The third gap of the optical superlattice 4 cos 4x − 5 cos 6x + 3 cos 8x

An atom on the infinite line has H = −d²/dx² + V with V = 4 cos 4x − 5 cos 6x + 3 cos 8x, of period π, in recoil units. Bound the gap between bands 3 and 4.

Bounds are rounded outwards (lower ones down, upper ones up). Percentages, and bounds on the gap for this V, come from the printed numbers.

V is even, so by Floquet theory gap n lies between the levels aₙ and bₙ that grow out of cos nx and sin nx. Here they are a₃ and b₃, of antiperiod π. Subdividing the period proves V ≥ v = −8.58, against −12 from the amplitudes alone.

a₃ is the second level among cos x, cos 3x, cos 5x, …, where
V cos x = 2 cos 3x − 0.5 cos 5x − cos 7x + 1.5 cos 9x
V cos 3x = 2 cos x − 2.5 cos 3x + 1.5 cos 5x + 2 cos 7x − 2.5 cos 9x + 1.5 cos 11x
V cos 5x = −0.5 cos x + 1.5 cos 3x + 2 cos 9x − 2.5 cos 11x + 1.5 cos 13x
Twice the mean of f(H − E)g, for f and g up to cos 5x, is the matrix

  [1 − E, 2, −0.5]
  [2, 6.5 − E, 1.5]
  [−0.5, 1.5, 25 − E]

At E = 7.07 its pivots in Gaussian elimination (exact in sign) are −6.07, 0.0890 and −2.07. As two are negative, min–max gives a₃ < 7.07. On the omitted waves H − E ≥ q² + v − E, where q ≥ 7 is the wave number. So the Schur complement is at least the matrix minus Σ uuᵀ/(q² + v − E), with u each wave's column of couplings. For the lower bound take E = 6.9:

omitted | u | denominator
cos 7x | (−1, 2, 0) | 49 − 8.58 − 6.9 = 33.52
cos 9x | (1.5, −2.5, 2) | 81 − 8.58 − 6.9 = 65.52
cos 11x | (0, 1.5, −2.5) | 121 − 8.58 − 6.9 = 105.52
cos 13x | (0, 0, 1.5) | 169 − 8.58 − 6.9 = 153.52

The entries that change are
(1, 1): −5.9 − 1/33.52 − 2.25/65.52 ≈ −5.964174
(1, 2): 2 + 2/33.52 + 3.75/65.52 ≈ 2.116900
(1, 3): −0.5 − 3/65.52 ≈ −0.545788
(2, 2): −0.4 − 4/33.52 − 6.25/65.52 − 2.25/105.52 ≈ −0.636045
(2, 3): 1.5 + 5/65.52 + 3.75/105.52 ≈ 1.611851
(3, 3): 18.1 − 4/65.52 − 6.25/105.52 − 2.25/153.52 ≈ 17.965063

The pivots become −5.96, 0.115 and 0.576. As only one is negative, a₃ ≥ 6.9.

b₃ is the second level among sin x, sin 3x, sin 5x, …, where
V sin x = −2 sin 3x + 4.5 sin 5x − 4 sin 7x + 1.5 sin 9x
V sin 3x = −2 sin x + 2.5 sin 3x − 1.5 sin 5x + 2 sin 7x − 2.5 sin 9x + 1.5 sin 11x
V sin 5x = 4.5 sin x − 1.5 sin 3x + 2 sin 9x − 2.5 sin 11x + 1.5 sin 13x
Up to sin 5x the matrix is

  [1 − E, −2, 4.5]
  [−2, 11.5 − E, −1.5]
  [4.5, −1.5, 25 − E]

At E = 11.53 its pivots are −10.5, 0.350 and −0.455. As two are negative, b₃ < 11.53. For the lower bound take E = 11.21:

omitted | u | denominator
sin 7x | (−4, 2, 0) | 49 − 8.58 − 11.21 = 29.21
sin 9x | (1.5, −2.5, 2) | 81 − 8.58 − 11.21 = 61.21
sin 11x | (0, 1.5, −2.5) | 121 − 8.58 − 11.21 = 101.21
sin 13x | (0, 0, 1.5) | 169 − 8.58 − 11.21 = 149.21

The entries that change are
(1, 1): −10.21 − 16/29.21 − 2.25/61.21 ≈ −10.79452
(1, 2): −2 + 8/29.21 + 3.75/61.21 ≈ −1.66486
(1, 3): 4.5 − 3/61.21 ≈ 4.45099
(2, 2): 0.29 − 4/29.21 − 6.25/61.21 − 2.25/101.21 ≈ 0.02872
(2, 3): −1.5 + 5/61.21 + 3.75/101.21 ≈ −1.38126
(3, 3): 13.79 − 4/61.21 − 6.25/101.21 − 2.25/149.21 ≈ 13.64782

The pivots become −10.8, 0.285 and 0.507. As only one is negative, b₃ ≥ 11.21.

So 4.14 ≤ b₃ − a₃ ≤ 4.63. With other numbers of waves in each sector:

waves | a₃ | b₃ | uncertainty/gap | time
2 | [6.84, 7.16] | [10.8, 11.9] | 33% | 5 ms
3 | [6.90, 7.07] | [11.21, 11.53] | 11% | 2 ms
4 | [6.919, 7.003] | [11.26, 11.37] | 4.5% | 2 ms
5 | [6.926, 6.949] | [11.275, 11.287] | 0.81% | 2 ms
6 | [6.92828, 6.92842] | [11.2759, 11.2774] | 0.038% | 2 ms
7 | [6.92828, 6.92842] | [11.27603, 11.27625] | 0.0083% | 2 ms
8 | [6.928290, 6.928311] | [11.276044, 11.276062] | 0.00090% | 2 ms

The gap therefore lies in [4.347733, 4.347772].

Perturbatively, a₃ − b₃ is about twice the amplitude for scattering from wave number −3 to 3. Keeping only forward steps:
−3 → 3: −2.5
Twice that is about −5.00, which is 1.15 times the true value.

Changing one amplitude:

amplitude of cos 8x | a₃ − b₃
−3 | [−4.75, −4.74]
0 | [−4.55, −4.54]
1.5 | [−4.45, −4.44]
3 | [−4.35, −4.34]
6 | [−4.15, −4.14]
9 | [−3.95, −3.94]